Positive kernels for the spin-½ chain with XX couplings 1/r²

Each site n ∈ ℤ has a spin Sₙ of length ½ (ħ = 1), and

H = Σₙ Σᵣ J(r) (SˣₙSˣₙ₊ᵣ + SʸₙSʸₙ₊ᵣ),

with J(r) = 1/r² for every r ≥ 1. Bound the ground-state energy per site, e, with no cut-off on the range.

Bounds are rounded outwards (lower ones down, upper ones up), and each term of a lower bound, such as the self-energy, is rounded down. Gaps and percentages come from the printed numbers.

For a block of ℓ adjacent spins with total spin T, let Q(ℓ) = (Tˣ)² + (Tʸ)² ≥ 0. Summed over positions, it holds each pair at distance r < ℓ with weight 2(ℓ − r), and each [(Sˣₙ)² + (Sʸₙ)²] with weight ℓ. Since J = 1, 1/4, 1/9, 1/16, 1/25, 1/36, … is convex, the numbers a(ℓ) = [J(ℓ − 1) − 2J(ℓ) + J(ℓ + 1)]/2 are positive: a(4) = 47/3600, a(5) = 37/7200, a(6) ≈ 0.00243, a(7) ≈ 0.00129, …. Per site, the sum of a(ℓ)Q(ℓ) over ℓ ≥ 4 is ½G(0) [(Sˣₙ)² + (Sʸₙ)²] + Σᵣ G(r) [SˣₙSˣₙ₊ᵣ + SʸₙSʸₙ₊ᵣ], where G equals J for r ≥ 3 and continues inwards along a straight line, G(2) = 23/144, G(1) = 5/24 and G(0) = 37/144. G is called a positive kernel because this operator is nonnegative. Odd blocks have half-integer spin and Q ≥ 1/2, so it is even at least (1/2)[a(5) + a(7) + …] ≥ 0.0036.

Taking that operator out of H leaves J − G = 19/24 at r = 1 and 13/144 at r = 2, and the self-energy −(37/288) [(Sˣₙ)² + (Sʸₙ)²] = −37/576. Apart from that constant, this is the sum of the translates of

K = (19/48) (Sˣ₁Sˣ₂ + Sʸ₁Sʸ₂ + Sˣ₂Sˣ₃ + Sʸ₂Sʸ₃) + (13/144) (Sˣ₁Sˣ₃ + Sʸ₁Sʸ₃),

and so at least K's lowest level per site. The sectors of K begin at −0.25824 for total Sᶻ = ±½ (3 states) and 0 for ±3/2 (1). So e ≥ −0.2583 − 0.0643 + 0.0036 = −0.319.

A matrix-product state of bond dimension 24, with blocks of over 49 spins bounded piecewise by Cauchy–Schwarz, gives e ≤ −0.2837. It has ⟨Q(4)⟩ = 0.51, ⟨Q(5)⟩ = 0.66, ⟨Q(6)⟩ = 0.61, ⟨Q(7)⟩ = 0.74 and ⟨Q(12)⟩ = 0.88. Its Σ a(ℓ)[⟨Q(ℓ)⟩ − min Q(ℓ)] over 4 ≤ ℓ ≤ 49 is 0.011, which is 31% of the gap from −0.2837 down to −0.319.

Using only blocks with ℓ ≥ 6 gives G(0), …, G(4) ≈ 0.1011, 0.0889, 0.0767, 0.0644, 0.0522, so J − G ≈ 0.9111, 0.1733, 0.0467, 0.0103. Sharing each remaining term unevenly among its copies on five spins gives

K = 0.2 (Sˣ₁Sˣ₂ + Sʸ₁Sʸ₂) + 0.25555 (Sˣ₂Sˣ₃ + Sʸ₂Sʸ₃) + 0.25555 (Sˣ₃Sˣ₄ + Sʸ₃Sʸ₄) + 0.2 (Sˣ₄Sˣ₅ + Sʸ₄Sʸ₅) + 0.1 (Sˣ₁Sˣ₃ + Sʸ₁Sʸ₃) − 0.0267 (Sˣ₂Sˣ₄ + Sʸ₂Sʸ₄) + 0.1 (Sˣ₃Sˣ₅ + Sʸ₃Sʸ₅) + 0.02335 (Sˣ₁Sˣ₄ + Sʸ₁Sʸ₄) + 0.02335 (Sˣ₂Sˣ₅ + Sʸ₂Sʸ₅) + 0.0103 (Sˣ₁Sˣ₅ + Sʸ₁Sʸ₅).

The sectors of K begin at −0.2757 for total Sᶻ = ±½, −0.194 for ±3/2 and 0 for ±5/2. So e ≥ −0.2757 − 0.0253 (self-energy) + 0.0011 (odd blocks) − 0.0001 (rounding of the couplings) = −0.3.

Below, couplings that fit in a cluster are bounded by minimizing over density matrices with equal left and right marginals. The longer ones are each set to their least value, −0.5 J(r), or absorbed in a kernel that equals J at those distances. It is the straight line, or an optimized one that may hold any squares of weighted sums of 25 adjacent spins and reweight the odd blocks. A gap is the distance to −0.2837 as a fraction of |e| ≈ 0.2837.

spins | ΣJ beyond the cluster | bond by bond | gap | straight line | gap | optimized | gap | its time
3 | 0.39 | −0.495 | 74% | −0.319 | 12% | −0.318 | 12% | 0.1 s
4 | 0.28 | −0.478 | 68% | −0.318 | 12% | −0.317 | 12% | 0.1 s
5 | 0.22 | −0.404 | 42% | −0.300 | 5.7% | −0.299 | 5.4% | 0.1 s
6 | 0.18 | −0.397 | 40% | −0.300 | 5.7% | −0.299 | 5.4% | 0.2 s
7 | 0.15 | −0.367 | 29% | −0.2927 | 3.2% | −0.2924 | 3.1% | 0.4 s
8 | 0.13 | −0.363 | 28% | −0.2926 | 3.1% | −0.2924 | 3.1% | 2 s

Altogether −0.2924 ≤ e ≤ −0.2837. The lower bound comes from the table's optimized entry for eight spins, by a separate certificate that is not printed. On eight spins the optimized kernel leaves a gap of 0.0087, 9.1 times smaller than the 0.0793 from bounding far bonds one by one. The kernels there, and the uncertified means of SˣₙSˣₙ₊ᵣ + SʸₙSʸₙ₊ᵣ, are:

r | J | straight-line G | optimized G | mean with the optimized G | in the trial state
0 | – | 0.042 | 0.042 | – | –
1 | 1.0 | 0.039 | 0.038 | −0.324 | −0.315
2 | 0.25 | 0.035 | 0.036 | 0.181 | 0.169
3 | 0.11 | 0.032 | 0.033 | −0.167 | −0.140
4 | 0.063 | 0.029 | 0.030 | 0.148 | 0.112
5 | 0.040 | 0.025 | 0.026 | −0.167 | −0.100
6 | 0.028 | 0.022 | 0.023 | 0.181 | 0.087
7 | 0.020 | 0.019 | 0.020 | −0.324 | −0.080